The 3dδ level of NHe⁸⁺ at R = 3 bohr

An electron in ℝ³ has H = −½Δ − 7/r_A − 2/r_B in atomic units, with A and B fixed 3 apart. In ξ = (r_A+r_B)/3 and η = (r_B−r_A)/3, 3dδ has axial angular momentum m = 2, no node in ξ and no node in η. We enclose the 3dδ eigenvalue E.

Bounds are rounded outwards (lower ones down, upper ones up). Gaps and percentages come from the printed numbers, unless stated otherwise.

At R = 0 the level is the 3d state of charge 9, at −9/2. At large R, 3dδ becomes A's n = 3 parabolic state with n₁ = 0, n₂ = 0, at −49/18. The multipole series −49/18 − 2/R + 72/(49R³) estimates −3.334, without proof.

With E = −(2/9)p², 2r_Ar_B(H−E) splits into
X = −∂(ξ²−1)∂ + 4/(ξ²−1) + p²(ξ²−1) − 27ξ on ξ > 1 and Y = −∂(1−η²)∂ + 4/(1−η²) + p²(1−η²) − 15η on |η| < 1.
Let α be X's lowest eigenvalue, and β Y's lowest. Both grow with p, and they cancel at the p of 3dδ. So any p and λ with α ≥ λ ≥ −β prove E ≥ −(2/9)p², and the reverse inequalities prove the reverse.

For a lower bound take p = 3.9 and λ = −11.3, and put ν = 27/2p = 45/13 and x = 7.8(ξ−1). Expand in Laguerre functions, f = x e^(−x/2) Σ cₖLₖ⁽²⁾(x), whose squared norms go as the binomials C(k+2,2). X is the diagonal 15.6(k+3/2) − ν(ν−1) − 27, plus D†D with D = x d/dx + x/2 − 32/13, minus 15.6/(x+15.6). D†D is a sum of squares that link neighbouring k. The last term is −1 plus more squares, since f²x/(x+15.6) is the minimum of (f−d)² + xd²/15.6 over a second series d with coefficients dₖ. Dropping the squares that reach k ≥ 2 can only lower X + 11.3. It leaves a diagonal tail ≥ 29.3 and this form, exact in the proof and rounded here:
−1.821c₀² + 41.34c₁² + (1.462c₀ + 3c₁)² + (c₀ − d₀)² + 3(c₁ − d₁)² + 0.1923(d₀ − d₁)².
Gaussian elimination, here and below on the exact form, gives the pivots 1.19 (d₀), 0.477 (c₀), 3.11 (d₁), 12.3 (c₁). Each negative one counts an eigenvalue under λ, and with no negative pivot, α ≥ −11.3.

On series Σ (2l+1)uₗPₗ⁽²⁾(η) of associated Legendre functions, Y − 11.3 has the form Σ C(l+2,4)[(2l+1)(l²+l−26.3)uₗ² + 15(l+3)(uₗ−uₗ₊₁)² + 15.21(l+3)(l+4)(uₗ−uₗ₊₂)²/(2l+3)]. Dropping the squares that reach l ≥ 8 leaves a tail ≥ 45.7 and this symmetric 6×6 band matrix:
l | diagonal | to l+1 | to l+2 | pivot
2 | 38.69 | −75 | −65.19 | 38.7
3 | 379.4 | −450 | −354.9 | 234
4 | 2401 | −1575 | −1161 | 872
5 | 10503 | −4200 | −2948 | 3083
6 | 29098 | −9450 | – | 9480
7 | 68531 | – | – | 36682
With no negative pivot, β ≥ 11.3 and E ≥ −(2/9)(3.9)² ≥ −3.380.

For an upper bound keep every square, but set the coefficients with k ≥ 2 or l ≥ 8 to zero, which can only raise α and β. At p = 3.87, λ = −11.4 and ν = 150/43, X + 11.4 gives
−2.060c₀² + 40.26c₁² + (1.488c₀ + 3c₁)² + 3(0.4884c₁)² + (c₀ − d₀)² + 3(c₁ − d₁)² + 0.1938(d₀ − d₁)² + 0.7752d₁²,
which is about −1.4 at (d₀, c₀, d₁, c₁) = (7, 9, 0, −1), so α < −11.4. Y − 11.4 gives Σ C(l+2,4)[(2l+1)(l²+l−26.4)uₗ² + 15(l+3)(uₗ−uₗ₊₁)² + 14.9769(l+3)(l+4)(uₗ−uₗ₊₂)²/(2l+3)], which is about −7005 at (u₂, u₃, u₄, u₅, u₆, u₇) = (100, 40, 13, 4, 1, 0). So β < 11.4 and E < −3.328.

Keeping N Laguerre and L Legendre terms, and tuning p, gives these bounds on E. The spreads are the distances between the two bounds on α, and on β, at the true p.
N | L | α spread | β spread | lower | upper | gap/(−E) | time
0 | 0 | – | – | −9.49 | none | – | 5 ms
2 | 2 | 0.005 | 19 | −7.53 | −2.99 | 136% | 6 ms
2 | 4 | 0.005 | 4 | −4.02 | −3.32 | 21% | 6 ms
2 | 6 | 0.005 | 0.07 | −3.3566 | −3.3474 | 0.27% | 6 ms
2 | 8 | 0.005 | 0.0004 | −3.34854 | −3.34781 | 0.022% | 7 ms
3 | 8 | 8×10⁻⁶ | 0.0004 | −3.347985 | −3.347938 | 0.0014% | 7 ms
3 | 10 | 8×10⁻⁶ | 8×10⁻⁷ | −3.3479416 | −3.3479404 | 3.6×10⁻⁵% | 7 ms
4 | 10 | 7×10⁻⁸ | 8×10⁻⁷ | −3.34794078 | −3.34794066 | 3.6×10⁻⁶% | 7 ms
The first row, with no squares, solves 6p + 13.5/p − 182.25/p² = 37. With long cuts but one whole group of squares omitted, the bound is −5.63 without p²(1−η²) (68% too low), −4.35 without 15(1−η) (30% too low), −3.56 without D†D (6.3% too low) and −3.371 without the differences of the dₖ (0.69% too low). The estimate −3.334 was 0.42% too high.

Uncertified, the eigenfunctions of X and Y for 3dδ have ⟨ξ⟩ = 1.457, ⟨ξ²⟩ = 2.188, ⟨η⟩ = 0.618 and ⟨η²⟩ = 0.430. So ⟨1/r_A⟩ = (2/3)(1.457 + 0.618)/(2.188 − 0.430) = 0.787, ⟨1/r_B⟩ = (2/3)(1.457 − 0.618)/(2.188 − 0.430) = 0.318. Their unrounded values give ⟨−½Δ⟩ = 2.79 and, by the virial theorem, dE/dR = 0.18.

Going through the united atom's n = 3 shell, cuts that reach a gap of 0.01% before rounding give:
level | ξ, η nodes | p | N | L | E
3sσ | 2, 0 | 3.8 | 4 | 8 | [−3.1880, −3.1876]
3pσ | 1, 1 | 3.9 | 4 | 10 | [−3.3536, −3.3535]
3pπ | 1, 0 | 3.8 | 3 | 8 | [−3.2544, −3.2542]
3dσ | 0, 2 | 4.5 | 3 | 10 | [−4.4414, −4.4413]
3dπ | 0, 1 | 4.0 | 3 | 9 | [−3.5192, −3.5189]
3dδ | 0, 0 | 3.9 | 3 | 8 | [−3.3480, −3.3479]
This proves 3dσ < 3dπ < 3pσ < 3dδ < 3pπ < 3sσ.